Sum-rule bounds on the π polarizability of CH₂CHCHCHCHCHCHS

C₇H₈S is the planar all-trans zigzag CH₂–CH–CH–CH–CH–CH–CH–S, numbered 1 to 8 in that order. Its chain bonds lie in the yz plane at ±30° to +y, with the even atoms towards +z, and all its angles are 120°. It has C1–C2 = 1.35, C2–C3 = 1.45, C3–C4 = 1.37, C4–C5 = 1.44, C5–C6 = 1.37, C6–C7 = 1.44, C7–S8 = 1.65 and C–H = 1.09 Å. Ĥ is the Coulomb Hamiltonian of 8 π electrons (58 more are frozen) in 8 orbitals: π₁² π₂² π₃² π₄² of Hartree–Fock (RHF) in cc-pVDZ, and the 4 virtual π combinations closest to the STO-3G space. Its rounded integrals define a finite-basis problem, not the continuum one. Energies are in Eh, with totals counted from E(RHF) = −667.215 Eh. The Fock levels are π₁ −0.494, π₂ −0.445 (21% on C2), π₃ −0.375 (27% on S8), π₄ −0.290 (23% on S8), π₅ 0.092 (22% each on C7 and S8), π₆ 0.210, π₇ 0.322 and π₈ 0.396 (23% on C4). Percentages are uncertified weights of orbitals on atoms and, below, of vectors in excitations i → a of the RHF determinant (only the largest are listed).

ψ is the lowest of 1764 ¹A′ states (in Cs). An excited state n, at ω above it, has strength s = |⟨n|Y|ψ⟩|², where Y sums the electrons' coordinates. Bound α_yy = 2Σs/ω, and likewise α_zz, in atomic units, from the sums m_k = Σsωᵏ, which are expectation values in ψ, and a sharp floor under ω. Bounds are rounded outwards. Widths are taken from the printed bounds; other table entries, intermediate steps and diagnostics use unrounded values.

Y takes ψ into 1763 excited ¹A′ states, as 77% π₄ → π₅ and 6.8% π₃ → π₆. The lowest (23% π₄² → π₅²) has ω ≥ Δ = 0.229. Both ψ and Δ come from an untimed diagonalization, and are then verified. The sums are m₀ = 13.1486, m₁ = 3.80017, m₂ = 1.17224 and m₃ = 0.403468. Putting every ω at Δ gives Unsöld's α_yy ≤ 2m₀/Δ = 26.297/0.229 ≈ 115. The mean is a₁ = m₁/m₀ = 0.28902, so by convexity α_yy ≥ 26.297/0.28902 ≈ 90.9. With the variance b₁² = m₂/m₀ − a₁² ≈ 0.005623, the worst case is a 2×2 matrix with elements a₁, b₁ and a* that has one level at Δ. That needs a* = 0.229 + 0.005623/(0.28902 − 0.229) ≈ 0.3227, so α_yy ≤ 26.297/(0.28902 − 0.005623/0.3227) ≈ 96.9. From m₃ the true element is a₂ ≈ 0.5857, and 26.297/(0.28902 − 0.005623/0.5857) ≈ 94.11 is a lower bound again. In general the sums through m_2k fix k Lanczos steps, and α_yy = 2m₀/(a₁ − b₁²/(a₂ − b₂²/…)). As the derivatives of 1/ω alternate in sign, this is too low when cut off after a_k (Gauss), and too high when closed by the a* that puts a pole at Δ (Radau):
k | a_k | b_k | a* | α_yy ≥ | ≤ | width/middle
1 | 0.2890 | 0.07499 | 0.3227 | 90.9 | 96.9 | 6.4%
2 | 0.5857 | 0.2547 | 0.4756 | 94.11 | 95.11 | 1.1%
3 | 0.9283 | 0.3337 | 0.4749 | 94.55 | 94.74 | 0.20%
4 | 1.134 | 0.4144 | 0.4896 | 94.615 | 94.649 | 0.036%
5 | 1.254 | 0.5141 | 0.5748 | 94.6251 | 94.6323 | 0.0076%

The 5 steps take 13 ms. At k = 2, Gauss puts the rounded strengths 12.44 at 0.271 and 0.71 at 0.604, and Radau 5.66 at 0.229, 7.32 at 0.323 and 0.17 at 0.798. The uncertified spectrum's main lines are 10.8 at 0.260 (78% π₄ → π₅), 0.649 at 0.354 (36% π₃ → π₅) and 1.06 at 0.411 (27% π₄ → π₆). Radau's pole at Δ gives 52% of its bound, but the real level only 0.032% of α_yy. The upper side has 48% of the unrounded slack. The oscillator strengths sum to 2m₁ = 7.60, against 8 active electrons.

Z takes ψ into 1763 excited ¹A′ states, as 27% π₁ → π₈, 22% π₂ → π₇ and 17% π₃ → π₆. The lowest (23% π₄² → π₅²) has ω ≥ Δ = 0.229. Here m₀ = 2.437, so α_zz ≤ 4.875/0.229 ≈ 21.3, and then:
k | a_k | b_k | a* | α_zz ≥ | ≤ | width/middle
1 | 0.5005 | 0.1523 | 0.3144 | 9.73 | 11.43 | 16%
2 | 0.4879 | 0.2078 | 0.4780 | 10.76 | 11.03 | 2.5%
3 | 0.8297 | 0.3710 | 0.6203 | 10.898 | 10.958 | 0.55%
4 | 1.127 | 0.4537 | 0.6353 | 10.925 | 10.940 | 0.14%

By each table's last row, the difference α_yy − α_zz lies in [83.6851, 83.7073], and its sign is settled at k = 1. At a frequency ν < 0.229, 2/ω becomes 1/(ω − ν) + 1/(ω + ν). At k = 5, the ν² coefficient of α_yy lies in [1304.9, 1307.0], and α_yy(ν) in:
ν | k = 1 | k = 2 | k = 5
0.069 | [96.4, 104.8] | [100.5, 102.3] | [101.294, 101.315]
0.14 | [118, 143] | [127.6, 135.1] | [130.28, 130.50]
0.21 | [192, 479] | [232, 390] | [255, 271]

Changing C2–C3 from 1.45 Å, with new orbitals:
C2–C3 | Δ | m₀ | a₁ | b₁ | α_yy at k = 1 | at k = 5
1.30 Å | 0.211 | 14.17 | 0.2772 | 0.0702 | [102.2, 109.1] | [105.886, 105.897]
1.60 Å | 0.239 | 12.33 | 0.3001 | 0.0798 | [82.1, 87.7] | [85.8692, 85.8748]
1.70 Å | 0.242 | 11.92 | 0.3061 | 0.0826 | [77.8, 83.2] | [81.5738, 81.5787]

So α_yy falls at each step from 1.30 Å to 1.70 Å.